The hyperfine ground state of a donor with 55 nuclei

A spin 1/2, S₁, has H = Σ A S₁·I (model values, MHz) with 1 × ²⁰⁹Bi (I = 9/2, A = 60), 2 × ²⁹Si (I = 1/2, A = 50), 4 × ²⁹Si (I = 1/2, A = 40), 12 × ²⁹Si (I = 1/2, A = 30), 12 × ²⁹Si (I = 1/2, A = 20) and 24 × ²⁹Si (I = 1/2, A = 5). Bound the lowest energy E₀.

Bounds are rounded outwards (lower ones down, upper ones up), term by term in the sums for δ. Errors come from the printed bounds.

E₀ is at least the sum of the minima of H's parts, and for spins a ≤ b a dot product lies between −a(b+1) and ab. Nucleus by nucleus, E₀ ≥ −60×(1/2)×(9/2 + 1) − 2×50×(1/2)×(1/2 + 1) − 4×40×(1/2)×(1/2 + 1) − 12×30×(1/2)×(1/2 + 1) − 12×20×(1/2)×(1/2 + 1) − 24×5×(1/2)×(1/2 + 1) = −900.

Call the groups' total spins S₂ to S₇. A star of bonds has no sign problem, so by Perron–Frobenius the ground state has each at its largest size, K = 9/2 for S₂, 2×1/2 = 1 for S₃, 4×1/2 = 2 for S₄, 12×1/2 = 6 for S₅, 12×1/2 = 6 for S₆ and 24×1/2 = 12 for S₇. Lieb–Mattis gives its total spin, S = |9/2 + 1 + 2 + 6 + 6 + 12 − 1/2| = 31. The collinear state gives E₀ ≤ −(1/2)×(60×9/2 + 50×1 + 40×2 + 30×6 + 20×6 + 5×12) = −380, and group by group E₀ ≥ −60×(1/2)×(9/2 + 1) − 50×(1/2)×(1 + 1) − 40×(1/2)×(2 + 1) − 30×(1/2)×(6 + 1) − 20×(1/2)×(6 + 1) − 5×(1/2)×(12 + 1) = −482.5.

Slice the couplings into nested layers, each with one coupling to a sum of spins S(…):
  10 S₁·S₂ ≥ −10×(1/2)×(9/2 + 1) = −27.5
  10 S₁·S(2,3) ≥ −10×(1/2)×(11/2 + 1) = −32.5
  10 S₁·S(2,3,4) ≥ −10×(1/2)×(15/2 + 1) = −42.5
  10 S₁·S(2,3,4,5) ≥ −10×(1/2)×(27/2 + 1) = −72.5
  15 S₁·S(2…6) ≥ −15×(1/2)×(39/2 + 1) = −153.75
  5 S₁·S(2…7) ≥ −5×(1/2)×(63/2 + 1) = −81.25
So E₀ ≥ −410.

For spin 1/2 and A > 0 the ground state has every group up and the central spin down, mixed with single flip-flops. Its energy is −ΣAK/2 − δ, where the secular equation reads δ = Σ A²K/(2ΣAK + 2δ − A). Here 2ΣAK = 1520 and A²K = 60²×9/2 = 16200, 50²×1 = 2500, 40²×2 = 3200, 30²×6 = 5400, 20²×6 = 2400, 5²×12 = 300. The right side falls with δ, so upper and lower bounds alternate, starting from half the largest A:
  δ ≤ 30 gives δ ≥ 16200/1520 + 2500/1530 + 3200/1540 + 5400/1550 + 2400/1560 + 300/1575 ≥ 10.65 + 1.63 + 2.07 + 3.48 + 1.53 + 0.19 = 19.55
  δ ≥ 19.55 gives δ ≤ 16200/1499.1 + 2500/1509.1 + 3200/1519.1 + 5400/1529.1 + 2400/1539.1 + 300/1554.1 ≤ 10.81 + 1.66 + 2.11 + 3.54 + 1.56 + 0.2 = 19.88
  δ ≤ 19.88 gives δ ≥ 16200/1499.76 + 2500/1509.76 + 3200/1519.76 + 5400/1529.76 + 2400/1539.76 + 300/1554.76 ≥ 10.801 + 1.655 + 2.105 + 3.529 + 1.558 + 0.192 = 19.84
  δ ≥ 19.84 gives δ ≤ 16200/1499.68 + 2500/1509.68 + 3200/1519.68 + 5400/1529.68 + 2400/1539.68 + 300/1554.68 ≤ 10.803 + 1.656 + 2.106 + 3.531 + 1.559 + 0.193 = 19.848
So E₀ ≥ −(1520/4 + 19.848) = −399.848, and E₀ ≤ −399.84.

From above, couple spins of sizes a and b to c (a ⊗ b → c), step by step. In a coupled state Sᵢ acts as gᵢS(X) (projection theorem), with g = 1 at first. Joining X to Y adds the energy G times the product S(X)·S(Y), where G = Σ A gᵢgⱼ over the bonds between them:
  Align S(2…6) to 39/2: g = 2/39 for spin 1, 4/39 for spin 2, 3/13 for spin 9/2 and 4/13 for spin 6.
  S₁ with S(2…6), 1/2 ⊗ 39/2 → 19: product (380 − 0.75 − 399.75)/2 = −10.25, G = 60×(3/13) + 50×(2/39) + 40×(4/39) + 30×(4/13) + 20×(4/13) = 1400/39, energy −14350/39; g scales by (0.75 − 10.25)/380 = −1/40 and 41/40.
  S(1…6) with S₇, 19 ⊗ 12 → 31: product (992 − 380 − 156)/2 = 228, G = 5×(−1/40) = −0.125, energy −28.5.
So E₀ ≤ −14350/39 − 28.5 = −30923/78, with S = 31.

Diagonalizing 7 states certifies −399.8458 ≤ E₀ ≤ −399.8457 MHz. Measured from the upper end, and relative to the 19.8457 that it gains below the collinear state, the errors are 2520% for nuclei, 416% for groups, 51% for layers, 0.012% for δ's lower bound on E₀ and 17% for the coupled state. At total Sᶻ = 31, ⟨Sᶻ⟩ ≈ −0.474 for S₁, 4.486 for S₂, 0.998 for S₃, 1.997 for S₄, 5.995 for S₅, 5.998 for S₆ and 12.000 for S₇.